Zero-point energy of ¹²C³⁵Cl⁻ from local energies

The ³Σ⁻ state of ¹²C³⁵Cl⁻, not rotating and with electron spin ignored, is modelled in cm⁻¹ on the whole line by

H = −4.245 d²/dx² + V, V = 13290y² − 1600y³ + 2300y⁴, y = 1 − e⁻ˣ < 1.

Here x = 1.5(r − 1.889) for a bond length r in Å, and the reduced mass 8.9341 u gives the kinetic coefficient K = 4.245. V was fitted to CCSD(T)/def2-TZVPPD energies from 1.61 to 2.46 Å (rms error 1 cm⁻¹ about its unrounded minimum) and made to keep a single well outside that range; the rounded numbers define H.

Enclose the lowest eigenvalue E₀, and test the spectroscopic formulas for ¹²C³⁵Cl⁻ against it. All claims are about this model, not about experiment.

Bounds, including any figure marked "at least", are rounded outwards (lower ones down, upper ones up). Slacks and percentages come from the printed numbers.

Expanding, V = 13290(x² − 1.12x³ + 0.937x⁴ + …). Perturbation theory then gives levels Y₀₀ + ωₑ(v + ½) − ωₑxₑ(v + ½)², with ωₑ = 2√(4.245·13290) = 475.04126, ωₑxₑ = 4.02498 and Dunham's constant Y₀₀ = 0.32592.

A Morse curve D(y − η)² has levels (2v + 1)√(KD)(1 − η) − K(v + ½)². With D = 13038 and η = 0.00035, V minus that curve is about −0.001597 + 9.127y + 252y² − 1600y³ + 2300y⁴, which is at least −0.08 (lowest at y = 0.364). So

E₀ ≥ √(4.245·13038)·0.99965 − 4.245/4 − 0.08 ≥ 234.03.

For A = d/dx + W(y), H = K A†A + U with U = V − KW² + K(1 − y)dW/dy, so E₀ ≥ min U. A linear W repeats the Morse comparison. A term wy² in W would cancel the −1600y³ at w ≈ −3.36, and keeps U bounded below for |w| < √(2300/4.245) = 23.3. Take

W = −0.5597 + 56.07y − 3.33y²,
U ≈ 236.687 + 0.1475y − 43.17y² − 14.81y³ + 2253y⁴.

U has minima 236.480 at y = −0.096 and 236.481 at y = 0.100, so E₀ ≥ 236.47. That removes 87% of the Morse bound's slack. It is still 0.36 under the best upper bound below, 236.8332879. In an uncertified grid solution the discarded K⟨A†A⟩ accounts for 0.0014 cm⁻¹, and the rest is the mean of U above the bound.

From above, take φ = exp(−55.61x − 56.2e⁻ˣ). Integrating by parts, 112.4⟨yⁿ⁺¹⟩ = (1.18 − n)⟨yⁿ⟩ + n⟨yⁿ⁻¹⟩, so ⟨y⟩ = 0.01050, ⟨y²⟩ = 0.0089136093, ⟨y³⟩ = 0.00012177 and ⟨y⁴⟩ = 0.00023594. The kinetic energy is 4.245·55.61/2, and

E₀ ≤ ⟨H⟩ ≈ 118.03223 + 118.46187 − 0.19484 + 0.54265, at most 236.8420.

The local energy Hφ/φ ≈ 237.091 + 42.94y − 117.6y² − 1600y³ + 2300y⁴ has variance σ² = 13.951. Also V ≥ 13090(y − 0.001)² − 2, which puts E₁ above 694.9. Temple's inequality, E₀ ≥ ⟨H⟩ − σ²/(E₁ − ⟨H⟩), then lowers ⟨H⟩ by 13.951/(694.9 − 236.8420) ≈ 0.03046, to E₀ ≥ 236.8114.

Now multiply φ by a polynomial F(y). Any positive ψ gives Barta's bound E₀ ≥ min Hψ/ψ, which is the factorization with W = −ψ′/ψ; a linear program chooses F for it. Temple's bound uses the F of lowest energy (Ritz's). Each slack is the distance below 236.8332879, relative to the anharmonic shift |E₀ − ωₑ/2| = 0.687.

degree ≤ | Barta | slack | Temple | slack | Ritz (upper) | time
0 | 169.39 | 9820% | 236.8114 | 3.2% | 236.8420 | 100 ms
2 | 231.55 | 769% | 236.813 | 3.0% | 236.8417 | 400 ms
4 | 236.56 | 40% | 236.833264 | 0.0035% | 236.8332919 | 400 ms
6 | 236.8315 | 0.26% | 236.8332877 | 2.9×10⁻⁵% | 236.8332879 | 700 ms
8 | 236.83299 | 0.043% | 236.8332878 | 1.5×10⁻⁵% | 236.8332879 | 900 ms

Barta's certificate for degree ≤ 4 is F = 1 − 0.0307y + 0.05y² + 1.143y³ + 0.55y⁴. Its local energy dips to 236.568 at y = −0.092 and 236.570 at y = 0.091, while φ has an rms width of 0.094 in y. Sturm's theorem shows that neither F nor (H − 236.56)(Fφ)/φ has a root with y ≤ 1.

Barta's bound passes Temple's for φ alone at degree 6. For ¹²C³⁵Cl⁻ the best enclosure is 236.8332878 ≤ E₀ ≤ 236.8332879 cm⁻¹. Hence ωₑ/2 = 237.521 is too high by at least 0.68, ωₑ/2 − ωₑxₑ/4 = 236.514 is too low by at least 0.31 and ωₑ/2 − ωₑxₑ/4 + Y₀₀ = 236.84031 is too high by at least 0.0070.

Gaps and ratios use the printed bounds unless stated. Intermediate decimals and uncertified values are each rounded from full precision, but the tested formulas use the printed constants. The final lower bound is the table's at degree 8, and the worked certificates are lower rungs.